Barta's bound for the XY model on a 10-site fragment of the body-centred cubic lattice

For 10 spins 1/2, H = Σ (SᵢˣSⱼˣ + SᵢʸSⱼʸ) over 15 bonds: 1–2, 1–3, 2–5, 2–6, 2–7, 2–8, 3–6, 3–8, 4–7, 5–9, 6–9, 6–10, 7–9, 8–9, 8–10. Bound the lowest energy E with total Sᶻ = 0, and the step from E to the lowest energy with Sᶻ = 1.

Bounds are rounded outwards (lower ones down, upper ones up) unless marked “about”, and the stars' minima are rounded down. Errors and the step's range come from the printed bounds.

Rotating the sublattice {1,5,6,7,8} by π about z (Marshall) makes every exchange element −1/2, so E ≥ min Hψ/ψ for any ψ > 0 on the 252 configurations with 5 spins down. If a counts antiparallel bonds, ψ = 1 has Hψ/ψ = −0.5a. As a is at most 15 and averages 15×2×5×5/(10×9) = 25/3, −7.5 ≤ E ≤ −4.166.

Take ψ = tᵃ with t = 1.12. Exchanging an antiparallel bond's spins adds −½t^(the change in a) to the diagonal energy. The worst configuration at each a:
a | configurations | down spins of the worst | Hψ/ψ
15 | 2 | {1,5,6,7,8} | −½(t⁻² + t⁻³ + 3t⁻⁴ + 5t⁻⁵ + 3t⁻⁶ + 2t⁻⁷) ≥ −4.339
13 | 2 | {1,4,5,6,8} | −½(t² + t⁻² + 3t⁻³ + 4t⁻⁴ + 4t⁻⁵) ≥ −4.500
12 | 6 | {3,5,6,7,8} | −½(t³ + 3t⁻² + 3t⁻³ + 4t⁻⁴ + t⁻⁵) ≥ −4.521
11 | 12 | {1,4,6,8,9} | −½(t² + t + 1 + 3t⁻¹ + 2t⁻² + 3t⁻³) ≥ −4.892
10 | 30 | {2,4,6,8,9} | −½(3t + 3 + 2t⁻¹ + 2t⁻²) ≥ −4.871
9 | 46 | {2…6} | −½(3t² + 2t + 2 + 2t⁻¹) ≥ −4.895
8 | 76 | {3,4,5,6,9} | −½(2t³ + 2t² + 3t + 1) ≥ −4.840
7 | 54 | {3,4,6,7,9} | −½(t⁴ + t³ + 3t² + 2t) ≥ −4.491
6 | 20 | {2,5,6,7,9} | −½(t⁴ + 3t³ + 2t²) ≥ −4.149
5 | 4 | {1,2,4,5,7} | −½(2t⁵ + 2t³ + t²) ≥ −3.795
So E ≥ −4.895. Raising t worsens the row a = 9, and lowering it a = 11. Numerically, those values of a hold 22% and 10% of the true state's weight.

For comparison, a star of d bonds with Sᶻ = m has its lowest level at −Δ/4 − ½√((d+1)²/4 + (Δ² − 1)m²) if |m| ≤ (d − 1)/2, where Δ = 0 is the zz coupling. Its polarized states, at Δd/4, lie higher. H is the sum of the stars of 2, 3 and 4 bonds around {1,5,6,7,8}, with the minima −½√(1.5² − 1×0.5²), −4/4 and −½√(2.5² − 1×0.5²), so E ≥ −2×0.708 − 1 − 2×1.225 = −4.866.

The eigenvector certifies −4.41168 ≤ E ≤ −4.41167. Barta's and Rayleigh's bounds, each optimized, with parameters counted after symmetry and errors relative to that upper end:
  tᵃ (1 parameter): −4.893 (11%) and −4.344 (1.5%)
  a factor per bond (11 parameters): −4.596 (4.2%) and −4.399 (0.29%)
  + pairs at distance 2 (25 parameters): −4.477 (1.5%) and −4.4098 (0.042%)
  + all pairs (28 parameters): −4.467 (1.3%) and −4.4104 (0.029%)
Rayleigh's best t is about 1.129, and at its unrounded value Barta's bound is about −4.93.

With 4 spins down, such functions give [−4.318, −4.2457]. So by them alone the step lies between −4.318 + 4.4104 = 0.0924 and −4.2457 + 4.467 = 0.2213. That sector's eigenvector certifies [−4.24701, −4.24700], and the two eigenvectors narrow the difference to [0.16466, 0.16468].